W¹⁷⁺ with a weaker or stronger exclusion principle

The tungsten ion W¹⁷⁺ has 57 electrons and a fixed nucleus, with H = Σᵢ(−½∇ᵢ² − 74/rᵢ) + W (continuum, nonrelativistic, atomic units), where W sums 1/rᵢⱼ over 1596 pairs. Suppose that the electrons were fermions with g spin states: g = 2 is the real case, and g = 57 has the same lowest energy as bosons. Bound the lowest energy E(g) for g = 1, 2, 3, 4, 6 and 57.

Bounds on energies and on their ratios are rounded outwards (lower ones down, upper ones up). Gaps and percentages come from the printed numbers.

Without W, shell n holds gn² particles at −2738/n²:

g | shell populations | Σ 1/(2n²) | E(g) ≥
1 | 1, 4, 9, 16, 25, 2 | 91/36 | −13843
2 | 2, 8, 18, 29 | 125/32 | −21391
3 | 3, 12, 27, 15 | 159/32 | −27209
4 | 4, 16, 36, 1 | 193/32 | −33028
6 | 6, 24, 27 | 15/2 | −41070
57 | 57 | 57/2 | −156066

Smearing the 57 electrons to Gaussians of width s lowers their repulsion, and their difference from a screening charge (charges q shaped like exp(−r²/a²)) has a positive Coulomb energy. Dropping that square gives Onsager's inequality W ≥ Σᵢu(rᵢ) − D, with u(r) = maxₛ[Σq erf(r/√(a² + s²))/r − 1/(√(2π)s)] and D = ΣΣqq′/√(π(a² + a′²)). That leaves independent electrons, whose lowest levels we add up. This holds for every g, with g(2l + 1) places in each level of −½∇² − 74/r + u.

For g = 1, (q, a) = (2, 0.034), (6.8, 0.1), (16.9, 0.26), (30.9, 0.67) gives D ≤ 3268.27 and, per electron, the lower bounds 1s −2506.69, 2s −488.09, 2p³ −480.59, 3s −150.07, 3p³ −145.63, 3d⁵ −136.84, 4s −53.73, 4p³ −51.26, 4d⁵ −46.42, 4f⁷ −39.52, 5s −21.88, 5p³ −20.61, 5d⁵ −18.18, 5f⁷ −14.78, 6s −11.21, 5g⁹ −10.63, 6p −10.61, so E(1) ≥ −6819.52 − 3268.27 ≥ −10088. Hartree–Fock for 1s 2s 2p³ 3s 3p³ 3d⁵ 4s 4p³ 4d⁵ 4f⁷ 5s 5p³ 5d⁵ 5f⁷ 5g⁷ 6s 6p³ gives E(1) ≤ −9957.

For g = 2, (q, a) = (1.7, 0.02), (6, 0.057), (16.6, 0.15), (32.5, 0.42) gives D ≤ 5179.52 (the unrounded sum of self-energies near 57.6, 252, 733, 1003 and cross terms near 191, 210, 148, 700, 519, 1365) and, per electron, the lower bounds 1s² −2381.62, 2s² −408.12, 2p⁶ −393.34, 3s² −106.12, 3p⁶ −98.99, 3d¹⁰ −85.35, 4s² −33.49, 4p⁶ −30.41, 4d¹⁰ −24.66, 4f¹¹ −16.98, so E(2) ≥ −10282.02 − 5179.52 ≥ −15462. Hartree–Fock for [Kr] 4d¹⁰ 4f¹¹ gives E(2) ≤ −15185.

For g = 3, (q, a) = (2.3, 0.017), (9.3, 0.057), (25.8, 0.17), (19.4, 0.46) gives D ≤ 6625.88 and, per electron, the lower bounds 1s³ −2285.96, 2s³ −356.38, 2p⁹ −335.68, 3s³ −84.91, 3p⁹ −76.24, 3d¹⁵ −59.95, 4s³ −28.32, 4p⁹ −25.20, 4d³ −19.73, so E(3) ≥ −13159.23 − 6625.88 ≥ −19786. Hartree–Fock for 1s³ 2s³ 2p⁹ 3s³ 3p⁹ 3d¹⁵ 4s³ 4p⁹ 4d³ gives E(3) ≤ −19383.

For g = 4, (q, a) = (3.2, 0.017), (12.2, 0.059), (27.2, 0.18), (14.3, 0.32) gives D ≤ 8340.34 and, per electron, the lower bounds 1s⁴ −2199.81, 2s⁴ −310.31, 2p¹² −284.77, 3s⁴ −64.45, 3p¹² −55.07, 3d²⁰ −37.91, 4s −22.70, so E(4) ≥ −15157.26 − 8340.34 ≥ −23498. Hartree–Fock for 1s⁴ 2s⁴ 2p¹² 3s⁴ 3p¹² 3d²⁰ 4s gives E(4) ≤ −22966.

For g = 6, (q, a) = (3, 0.013), (4.2, 0.031), (19.9, 0.072), (29.7, 0.25) gives D ≤ 10175.60 and, per electron, the lower bounds 1s⁶ −2074.65, 2s⁶ −267.32, 2p¹⁸ −233.65, 3s⁶ −57.17, 3p¹⁸ −47.39, 3d³ −31.59, so E(6) ≥ −19548.33 − 10175.60 ≥ −29724. Hartree–Fock for 1s⁶ 2s⁶ 2p¹⁸ 3s⁶ 3p¹⁸ 3d³ gives E(6) ≤ −29004.

For g = 57, (q, a) = (2.4, 0.0066), (16.7, 0.014), (27.4, 0.026), (10.4, 0.048) gives D ≤ 54278.08 (the unrounded sum of self-energies near 348, 7947, 11520, 899 and cross terms near 2922, 2766, 581, 17485, 3920, 5890) and, per electron, the lower bounds 1s⁵⁷ −741.41, so E(57) ≥ −42260.37 − 54278.08 ≥ −96539. Hartree–Fock for 1s⁵⁷ gives E(57) ≤ −92279. By hand, 57 copies of exp(−ζr) with ζ = 74 − 5 × 56/16 = 56.5 give −57ζ²/2 ≤ −90979.

Each gap, split by evaluating the steps in the determinant, against its exchange and self-interaction energy X (uncertified):

g | gap | gap/upper bound's size | smearing loss | dropped square | the rest | X | gap/X
1 | 131 | 1.3% | 48 | 82 | 1 | 229 | 0.57
2 | 277 | 1.8% | 121 | 154 | 2 | 290 | 0.96
3 | 403 | 2.1% | 179 | 220 | 4 | 330 | 1.2
4 | 532 | 2.3% | 238 | 289 | 5 | 371 | 1.4
6 | 720 | 2.5% | 319 | 395 | 6 | 413 | 1.7
57 | 4260 | 4.6% | 1660 | 2559 | 41 | 957 | 4.5

Thomas–Fermi theory would make E proportional to g^(2/3), which ratios of the bounds can test.

g | (g/2)^(2/3) | E(g)/E(2), certified | that scaling is
1 | 0.630 | 0.643 to 0.665 | too small
3 | 1.310 | 1.253 to 1.303 | too large
4 | 1.587 | 1.485 to 1.548 | too large
6 | 2.080 | 1.875 to 1.958 | too large
57 | 9.330 | 5.968 to 6.358 | too large

So the exclusion principle costs W¹⁷⁺ between 76817 and 81354 hartree.